Excited levels of a sum of two powers, bounded by tangent power laws

In the continuum in three dimensions, H = −∇² + V(r) (ħ = 1, mass ½), with V(r) = r² − 1/√r. A level (n,ℓ) has n radial nodes and angular momentum ℓ. Bound (0,5), (1,4), (4,0), (1,5), (0,8), (3,4), (2,8), (8,1) and (0,20), with errors relative to each level's kinetic energy.

Bounds are rounded outwards (lower ones down, upper ones up). Errors and gaps come from the printed numbers.

Here V′ = 0.5/r^(3/2) + 2r is positive, and V″ = 2 − 0.75/r^(5/2). If V is a convex function of h(r), each tangent c + a h lies below V and bounds every level from below, by min–max. Concavity gives upper bounds. Any contact radius t is valid. The tables round the best t, and give the tangent's a and c, the level in the potential a h, and the bound that results. Errors are measured from the middle of the node count's intervals, in the last table.

For h = −1/r, rV″ + 2V′ = 0.25/r^(3/2) + 6r is positive, so V is convex in h. Then a = 0.5√t + 2t³ and c = 3t² − 0.5/√t. The Coulomb levels give E ≥ c − 0.25a²/N², with N = n + ℓ + 1. This is best where t³V′ = 0.5t^(3/2) + 2t⁴ equals 2N².
level | N | t | a | c | level of a h | lower | error
(0,5) | 6 | 2.4 | 28.423 | 16.957 | −5.610 | 11.34 | 15%
(1,4) | 6 | 2.4 | 28.423 | 16.957 | −5.610 | 11.34 | 40%
(4,0) | 5 | 2.2 | 22.038 | 14.183 | −4.857 | 9.32 | 93%
(1,5) | 7 | 2.6 | 35.958 | 19.970 | −6.597 | 13.37 | 35%
(0,8) | 9 | 3 | 54.866 | 26.711 | −9.291 | 17.42 | 10%
(3,4) | 8 | 2.8 | 44.74 | 23.22 | −7.82 | 15.4 | 60%
(2,8) | 11 | 3.3 | 72.78 | 32.39 | −10.94 | 21.4 | 37%
(8,1) | 10 | 3.2 | 66.43 | 30.44 | −11.03 | 19.4 | 91%
(0,20) | 21 | 4.6 | 195.74 | 63.25 | −21.72 | 41.5 | 4.8%

For h = r², rV″ − V′ = −1.25/r^(3/2) is negative, so V is concave in h. Then a = 0.25/t^(5/2) + 1 and c = −1.25/√t. The oscillator gives E ≤ c + M√a, with M = 4n + 2ℓ + 3. This is best where t³V′ = 0.5t^(3/2) + 2t⁴ equals 0.5M².
level | M | t | a | c | level of a h | upper | error
(0,5) | 13 | 2.5 | 1.02530 | −0.7906 | 13.1634 | 12.373 | 0.25%
(1,4) | 15 | 2.7 | 1.02087 | −0.7607 | 15.1557 | 14.395 | 0.60%
(4,0) | 19 | 3.1 | 1.0148 | −0.710 | 19.140 | 18.43 | 1.7%
(1,5) | 17 | 2.9 | 1.017456 | −0.7340 | 17.1477 | 16.414 | 0.45%
(0,8) | 19 | 3.1 | 1.014775 | −0.70995 | 19.13985 | 18.4299 | 0.10%
(3,4) | 23 | 3.4 | 1.01173 | −0.6779 | 23.1345 | 22.457 | 0.62%
(2,8) | 27 | 3.7 | 1.009494 | −0.6498 | 27.1279 | 26.479 | 0.27%
(8,1) | 37 | 4.3 | 1.0065 | −0.603 | 37.120 | 36.52 | 0.72%
(0,20) | 43 | 4.6 | 1.0055087 | −0.58282 | 43.11827 | 42.5355 | 0.016%

For h = −1/√r, rV″ + 3V′/2 = 5r is positive, so V is convex in h. Then a = 1 + 4t^(5/2) and c = 5t². By scaling, E ≥ c + ε a^(4/3), where ε is a node-count bound for −∇² − 1/√r.
level | ε | t | a | c | level of a h | lower | error
(0,5) | −0.14131 | 2.5 | 40.528 | 31.250 | −19.672 | 11.57 | 12%
(1,4) | −0.13769 | 2.5 | 40.528 | 31.250 | −19.168 | 12.08 | 30%
(4,0) | −0.13864 | 2.5 | 40.5285 | 31.250 | −19.301 | 11.94 | 66%
(1,5) | −0.12494 | 2.7 | 48.915 | 36.450 | −22.351 | 14.09 | 27%
(0,8) | −0.1083 | 3 | 63.354 | 45.000 | −27.352 | 17.64 | 8.2%
(3,4) | −0.11022 | 3 | 63.354 | 45.00 | −27.84 | 17.1 | 46%
(2,8) | −0.09224 | 3.4 | 86.26 | 57.80 | −35.16 | 22.6 | 28%
(8,1) | −0.088178 | 3.5 | 92.67 | 61.25 | −36.98 | 24.2 | 66%
(0,20) | −0.061851 | 4.6 | 182.5326 | 105.800 | −64.042 | 41.75 | 3.6%

A validated node count gives the true levels. They are shown with the gap between the best bounds above, the uncertified kinetic energy and mean radius, and the local power 1 + rV″/V′ there:
level | E between | envelope gap | ⟨T⟩ | ⟨r⟩ | power
(0,5) | 12.3568 and 12.3569 | 12% | 6.58 | 2.49 | 1.94
(1,4) | 14.3491 and 14.3492 | 31% | 7.58 | 2.59 | 1.94
(4,0) | 18.262 and 18.263 | 68% | 9.59 | 2.77 | 1.95
(1,5) | 16.3755 and 16.3756 | 27% | 8.58 | 2.78 | 1.95
(0,8) | 18.42012 and 18.42013 | 8.3% | 9.57 | 3.03 | 1.96
(3,4) | 22.3849 and 22.3850 | 46% | 11.6 | 3.14 | 1.96
(2,8) | 26.4419 and 26.4420 | 29% | 13.6 | 3.50 | 1.97
(8,1) | 36.385 and 36.386 | 66% | 18.6 | 3.88 | 1.98
(0,20) | 42.53201 and 42.53202 | 3.6% | 21.6 | 4.60 | 1.99

Of the eight steps between these levels in order of energy, the envelopes prove (3,4) < (2,8) and (8,1) < (0,20). Convexity in −1/r itself (Baumgartner–Grosse–Martin) puts (1,4) above (0,5), in fact by 2.0.